Magnetization curves of an Ising model on the layered tetragonal lattice, with J₁, J₂, J₃ and J₅

The infinite layered tetragonal lattice consists of the integer points (x, y, z), with metric R² = 2x² + 2y² + 3z². Each site has a spin σ = ±1, and H = Σ J σᵢσⱼ, counting each pair once, with couplings labelled by symmetry class.

class | R² | example | pairs per site
1 | 2 | (0,0,0) to (1,0,0) | 2
2 | 3 | (0,0,0) to (0,0,1) | 1
3 | 4 | (0,0,0) to (1,1,0) | 2
5 | 7 | (0,0,0) to (1,1,1) | 4

Bound the least energy per site E₀ at each magnetization M from 0 to 1, for (J₁, J₂, J₃, J₅) = (8, 3, 3, 2), (12, −8, 3, 4) and (8, 5, −2, −8).

With spatial averages M = ⟨σ⟩ and C = ⟨σᵢσⱼ⟩, the energy per site is E = 2J₁C₁ + J₂C₂ + 2J₃C₃ + 4J₅C₅. An inequality that holds in every state of a small cluster can be averaged over all the cluster's symmetry images. That makes it a linear constraint on these moments in any configuration, periodic or not. Below, a, b, c, … are the values on a cluster's sites, in order, and brackets give the classes of their pairs. Coexisting domains of two structures attain the chord between their points (M, E). Kanamori's method proves a chord to be E₀ by writing E minus the chord as a sum of nonnegative terms.

For (8, 3, 3, 2), E = 16C₁ + 3C₂ + 6C₃ + 8C₅. A search of periodic cells suggests these structures, with moments (M, C₁, C₂, C₃, C₅):
I: σ = −1 only where x + y + z ≡ 0 mod 2 (2-site cell); (0, −1, −1, 1, −1); E = −21
II: σ = −1 only at (0,0,0), with periods (1,0,1), (1,0,−1), (0,2,0) (4-site cell); (1/2, 0, 0, 0, 0); E = 0
III: σ = +1 everywhere; (1, 1, 1, 1, 1); E = 33

On the pair a (0,0,0), b (1,1,1) [in class 5], L₁ = ⟨(1−a)(1−b)⟩ = 1 − 2M + C₅ ≥ 0.
On (0,0,0), (0,0,1) [in class 2], L₂ = ⟨(1−a)(1−b)⟩ = 1 − 2M + C₂ ≥ 0.
On (0,0,0), (1,0,0) [in class 1], L₃ = ⟨(1−a)(1−b)⟩ = 1 − 2M + C₁ ≥ 0.
On the square a (0,0,0), b (1,0,0), c (0,1,0), d (1,1,0) [ab, ac, bd, cd in class 1; ad, bc in 3], ⟨(a+b+c+d−1)²⟩ = 5 − 8M + 8C₁ + 4C₃ ≥ 1, as the sum is odd, so L₄ = 1 − 2M + 2C₁ + C₃ ≥ 0.
Chord I–II is exact, as E − (42M − 21) = 8L₁ + 3L₂ + 4L₃ + 6L₄ ≥ 0.
On (0,0,0), (1,1,0) [in class 3], L₅ = ⟨(1−a)(1−b)⟩ = 1 − 2M + C₃ ≥ 0.
Chord II–III is exact, as E − (66M − 33) = 8L₁ + 3L₂ + 16L₃ + 6L₅ ≥ 0.

So in a field, with energy E − hM, M = 0 for 0 < h < 42, M = 1/2 for 42 < h < 66 and M = 1 for h > 66. A linear program at fixed M also bounds E₀, starting from the range that the one-site moment leaves each term alone (Fréchet's inequalities). The table gives its bound at the M of I and II as larger clusters are admitted, and the worst gap there, relative to the 21 by which I beats a random arrangement with the same M, which has E = 0.

M | 0 | 1/2 | gap
each term alone (Fréchet) | −33 | 0 | 57%
plus L on ≤ 4 sites | −21 | 0 | 0

For (12, −8, 3, 4), E = 24C₁ − 8C₂ + 6C₃ + 16C₅. The candidates are:
IV: σ = −1 only where y ≡ 0 mod 2 (2-site cell); (0, 0, 1, −1, −1); E = −30
V: σ = −1 only at (0,0,0), with periods (0,0,1), (2,0,0), (0,2,0) (4-site cell); (1/2, 0, 1, 0, 0); E = −8
III: M = 1, E = 38

On (0,0,0), (1,1,0), (0,0,1) [ac in 2; ab in 3; bc in 5], (b+c−a)² ≥ 1 gives L₆ = 1 − C₂ − C₃ + C₅ ≥ 0.
Chord IV–V is exact, as E − (44M − 30) = 10L₁ + 12L₄ + 6L₆ + 2(1 − C₂) ≥ 0.
Chord V–III is exact, as E − (92M − 54) = 16L₁ + 24L₃ + 6L₅ + 8(1 − C₂) ≥ 0.
So M = 0 for 0 < h < 44, M = 1/2 for 44 < h < 92 and M = 1 for h > 92. At M = 0 the linear program's bound, with Fréchet's inequalities always kept, drops from −30 to −54 without L₄ and −42 without L₆. No other single L matters there.

For (8, 5, −2, −8), E = 16C₁ + 5C₂ − 4C₃ − 32C₅. The candidates are:
VI: σ = −1 only where x + y ≡ 0 mod 2 (2-site cell); (0, −1, 1, 1, 1); E = −47
VII: σ = −1 only at (0,0,0), with periods (1,1,1), (1,−1,1), (−1,1,1) (4-site cell); (1/2, 0, 0, 0, 1); E = −32
III: M = 1, E = −15

On the sites of L₆, (a−b+c)² ≥ 1 gives L₇ = 1 + C₂ − C₃ − C₅ ≥ 0.
Chord VI–VII is exact, as E − (30M − 47) = 14L₃ + L₄ + 5L₇ + 27(1 − C₅) ≥ 0.
Chord VII–III is exact, as E − (34M − 49) = L₂ + 16L₃ + 4L₇ + 28(1 − C₅) ≥ 0.
So M = 0 for 0 < h < 30, M = 1/2 for 30 < h < 34 and M = 1 for h > 34. At M = 0 the linear program's bound drops from −47 to −49 without L₄ and −57 without L₇. No other single L matters there.

The searches whose results were kept took 0.01 s, with candidate clusters and inequalities already listed.